Sturmian bounds for He₄H₂⁹⁺ as a piece of the body-centred cubic lattice

Nuclei 1–6, of charges 2, 2, 1, 1, 2, 2, are fixed at (0,1,1), (1,0,0), (2,1,1), (3,2,0), (4,3,1) and (5,2,0), in units of 1/√3. An electron in ℝ³, at distances r₁, …, r₆ from them, has H = −½Δ − 2/r₁ − 2/r₂ − 1/r₃ − 1/r₄ − 2/r₅ − 2/r₆ in atomic units. We enclose its ground energy E.

Bounds are rounded outwards (lower ones down, upper ones up), and the ratios Mv/v up for E's lower bound and down for its upper one. Gaps and percentages of −E come from the printed bounds.

The point group Ci makes the sites within {1,6}, {2,5} and {3,4} equivalent. The table gives the distances Rᵢⱼ, the potential of the other charges Zⱼ, and ⟨H⟩ (rounded up) in each nucleus's own 1s orbital. Distances, overlaps and matrices are shown rounded, but used unrounded.
site | to 1 | to 2 | to 3 | to 4 | to 5 | to 6 | Σ Zⱼ/Rᵢⱼ | 1s energy
1 | 0 | 1 | 1.15 | 1.91 | 2.58 | 3 | 4.83 | −6.68
2 | 1 | 0 | 1 | 1.63 | 2.52 | 2.58 | 5.18 | −7.01
3 | 1.15 | 1 | 0 | 1 | 1.63 | 1.91 | 7.00 | −6.12
Site 2 gives E ≤ −7.01, and merging all 10 units of charge gives E ≥ −50.

In the inner product of −½Δ + k²/2, k/rᵢ = Σₙ Pᵢₙ/n, where Pᵢₙ projects on the n² Sturmians of shell n about site i (hydrogen orbitals, all with exponent k). So H ≥ −k²/2 exactly when K = Σ ZᵢPᵢₙ/n is at most k (Birman–Schwinger). Past shell N, replacing 1/n by 1/(N+1) raises K and gives a lower bound on E, while replacing it by 0 gives an upper bound. As Σₙ Pᵢₙ = 1, either leaves a finite matrix.

For N = 1, K ≤ 5 + ½Σ ZᵢPᵢ₁, and that sum's nonzero eigenvalues are those of Mᵢⱼ = S(Rᵢⱼ)Zⱼ, with the overlap S(R) = (1+kR)e^(−kR). For a positive v, the top one lies between the least and greatest (Mv)ᵢ/vᵢ (Collatz–Wielandt). At k = 6.1, S(1) = 0.016, S(1.15) = 0.0070, S(1.63) = 0.00052 and the rest are under 0.0005. Here are M, with its columns summed over equivalent sites, and a v:
M | 1,6 | 2,5 | 3,4 | v | Mv/v
1 | 2.000 | 0.032 | 0.007 | 1 | 2.039
2 | 0.032 | 2.000 | 0.016 | 1 | 2.049
3 | 0.014 | 0.033 | 1.016 | 1 | 1.064
So K ≤ 5 + 2.049/2 ≤ 6.1, and E ≥ −18.605.
For the upper bound, K ≥ Σ ZᵢPᵢ₁. At k = 2.7, S(1) = 0.249, S(1.15) = 0.182, S(1.63) = 0.066, S(1.91) = 0.035, S(2.52) = 0.0087, S(2.58) = 0.0075 and S(3) = 0.0028. Here are M, with its columns summed over equivalent sites, and a v:
M | 1,6 | 2,5 | 3,4 | v | Mv/v
1 | 2.006 | 0.512 | 0.217 | 12 | 2.723
2 | 0.512 | 2.017 | 0.314 | 13 | 2.708
3 | 0.435 | 0.629 | 1.249 | 9 | 2.736
So K reaches 2.708 ≥ 2.7, and E ≤ −3.645.

More shells, with k tuned, give these bounds in interval arithmetic. Only functions invariant under Ci are needed, as the ground state is positive.
N | functions | tail 10/(N+1) | lower | upper | gap/(−E) | time
1 | 3 | 5 | −18.2 | −3.6 | 186% | 30 ms
2 | 15 | 10/3 | −11.4 | −5.1 | 80% | 30 ms
3 | 42 | 5/2 | −9.29 | −6.16 | 40% | 30 ms
4 | 90 | 2 | −8.49 | −6.89 | 20% | 50 ms
6 | 273 | 10/7 | −8.02 | −7.59 | 5.5% | 0.1 s
8 | 612 | 10/9 | −7.94 | −7.80 | 1.8% | 0.4 s
12 | 1950 | 10/13 | −7.905 | −7.867 | 0.48% | 6.9 s
From N = 8 to 12 the gap falls like N^−3.2. The upper bound passes site 2's −7.01 by N = 6. An uncertified Ritz calculation in 330 Gaussians gives −7.890.

A cut only misprices the weight beyond it. Here, uncertified, are the N = 12 trial state's weights ⟨Pᵢₙ⟩ in percent, the Gaussians' ⟨1/rᵢ⟩ = −∂E/∂Zᵢ, and the same derivative of the N = 2 lower bound.
site | n=1 | 2 | 3 | 4 | 5 | n>5 | ⟨1/rᵢ⟩ | at N=2
1 | 11.7 | 16.2 | 18.1 | 12.2 | 10.4 | 31.4 | 0.879 | 2.16
2 | 18.8 | 19.0 | 14.9 | 10.6 | 12.2 | 24.5 | 1.04 | 2.24
3 | 15.9 | 26.6 | 24.8 | 18.0 | 7.7 | 7.0 | 1.09 | 1.50
So ⟨−½Δ⟩ ≈ −7.890 + 4×0.879 + 4×1.04 + 2×1.09 ≈ 2.0. Cutting only some sites from 8 shells to 2 drops the lower bound from −7.936 to −9.013 for {1,6} (14% of −E), −8.879 for {2,5} (12%) and −8.223 for {3,4} (3.6%).

Changing the charge of {3,4}, at N = 8:
charge | E
0.25 | [−6.50, −6.31]
0.5 | [−6.95, −6.77]
0.75 | [−7.43, −7.26]
1 | [−7.94, −7.80]
1.25 | [−8.50, −8.38]
1.5 | [−9.13, −9.02]
E is concave in it, with slope −2⟨1/r₃⟩. So the chords from 1 to 0.25 and 1.5 prove 0.86 ≤ ⟨1/r₃⟩ ≤ 1.33.